Diffusion coefficient of an exclusion process with neighbour-dependent hopping

Each site of an infinite chain is empty (0) or holds a particle (1). Strings of adjacent sites change at these rates:
0100 ⇌ 0010: 4 both ways
0101 ⇌ 0011: 4 both ways
1100 ⇌ 1010: 4 both ways
1101 ⇌ 1011: 1 both ways
In equilibrium the sites are independent, and 0, 1 have probabilities 3/4, 1/4. Particles are conserved, so there is no gap: if nothing else is conserved, hydrodynamics predicts that a wave of small wave number k relaxes at the rate Dk². Bound the Green–Kubo coefficient D.

Bounds are rounded outwards (lower ones down, upper ones up). Percentages come from the printed bounds, and the one after “at least” is rounded down.

The density is 1/4, and the particle number's variance per site is χ = 3/16. By the Varadhan–Spohn formula, Dχ is the infimum of ΣPc(d + δG)². The sum is over the forward moves, of probability P, rate c and particle displacement d, and δG is the change in any weighted count G of local patterns. G = 0 gives Dχ ≤ (27/256)(4) + (9/256)(4) + (9/256)(4) + (3/256) = 183/256, so D ≤ 61/16.

Upper bounds. Let N count a pattern, with * for any site. Scaling one count optimally removes b²/A, where b = ΣPc·d·δG and A = ΣPc·δG². For G = N(1*11) − N(11*1), the flux Pc, in units of 1/65536, splits by (d, δG) as (1, −1): 7560, (1, 0): 34671, (1, 1): 4266, (1, 2): 351. The distinct gains from a pattern of up to 4 sites that contains no 0, alone or less its mirror image:
G | b | A | D ≤
N(1*11) | −81/4096 | 819/8192 | 3.792
N(1*11) − N(11*1) | −81/2048 | 0.2019 | 3.772

Lower bounds. Take other reversible rates a, of either sign, on the same moves, such that forward minus backward rates in a window equal h(window less its last site) − h(window less its first). Then ΣPa·δG = 0 for every G, and Cauchy–Schwarz gives Dχ ≥ (ΣPad)²/Σ(Pa²/c).
With each rule padded to 4 sites, take a = 3 for 0100→0010, 2 for 0101→0011, 2 for 1100→1010, 1 for 1101→1011. Then h = 3[*1*] − [*11] + [1*1] − [11*], where brackets test a pattern. So Dχ ≥ (15/32)²/(327/1024), and D ≥ 400/109.
With each rule padded to 6 sites, take a = 7 for 001000→000100, 8 for 001001→000101, 8 for 101000→100100, 9 for 101001→100101, 6 for 001010→000110, 5 for 001011→000111, 7 for 101010→100110, 6 for 101011→100111, 6 for 011000→010100, 7 for 011001→010101, 5 for 111000→110100, 6 for 111001→110101, 3 for 011010→010110, 2 for 011011→010111, 2 for 111010→110110, 1 for 111011→110111. Then h = 7[**1**] + [**1*1] − [**11*] − 2[**111] − [*1**1] + 2[*1*1*] + 2[*1*11] − [*11**] − 2[*111*] − [1**1*] + [1*1**] + 2[11*1*] − 2[111**]. So Dχ ≥ (159/128)²/(18105/8192), and D ≥ 3.723.

Optimizing over all patterns, or all such rates, within a window:
sites | independent choices of a | D ≥ | D ≤ | seconds
2 | – | – | 3.813 | <0.01
3 | – | – | 3.813 | <0.01
4 | 2 | 3.675 | 3.7712 | <0.01
5 | – | – | 3.76888 | 0.01
6 | 4 | 3.726 | 3.76841 | 0.05
7 | – | – | 3.76833 | 0.2
8 | 10 | 3.7655 | 3.76832 | 0.9
10 | 32 | 3.76793 | – | 2

So 3.76793 ≤ D ≤ 3.76832, a width of 0.010% of the upper bound. The uncorrelated estimate G = 0 is too high by at least 1.1%. With the same rates at other densities (a on 8 sites, G on 7):
density | bound from G = 0 | D ≥ | D ≤
1/28 | 3.997 | 3.994 | 3.995
1/10 | 3.970 | 3.958 | 3.960
1/2 | 3.250 | 3.174 | 3.178
3/4 | 2.313 | 2.272 | 2.274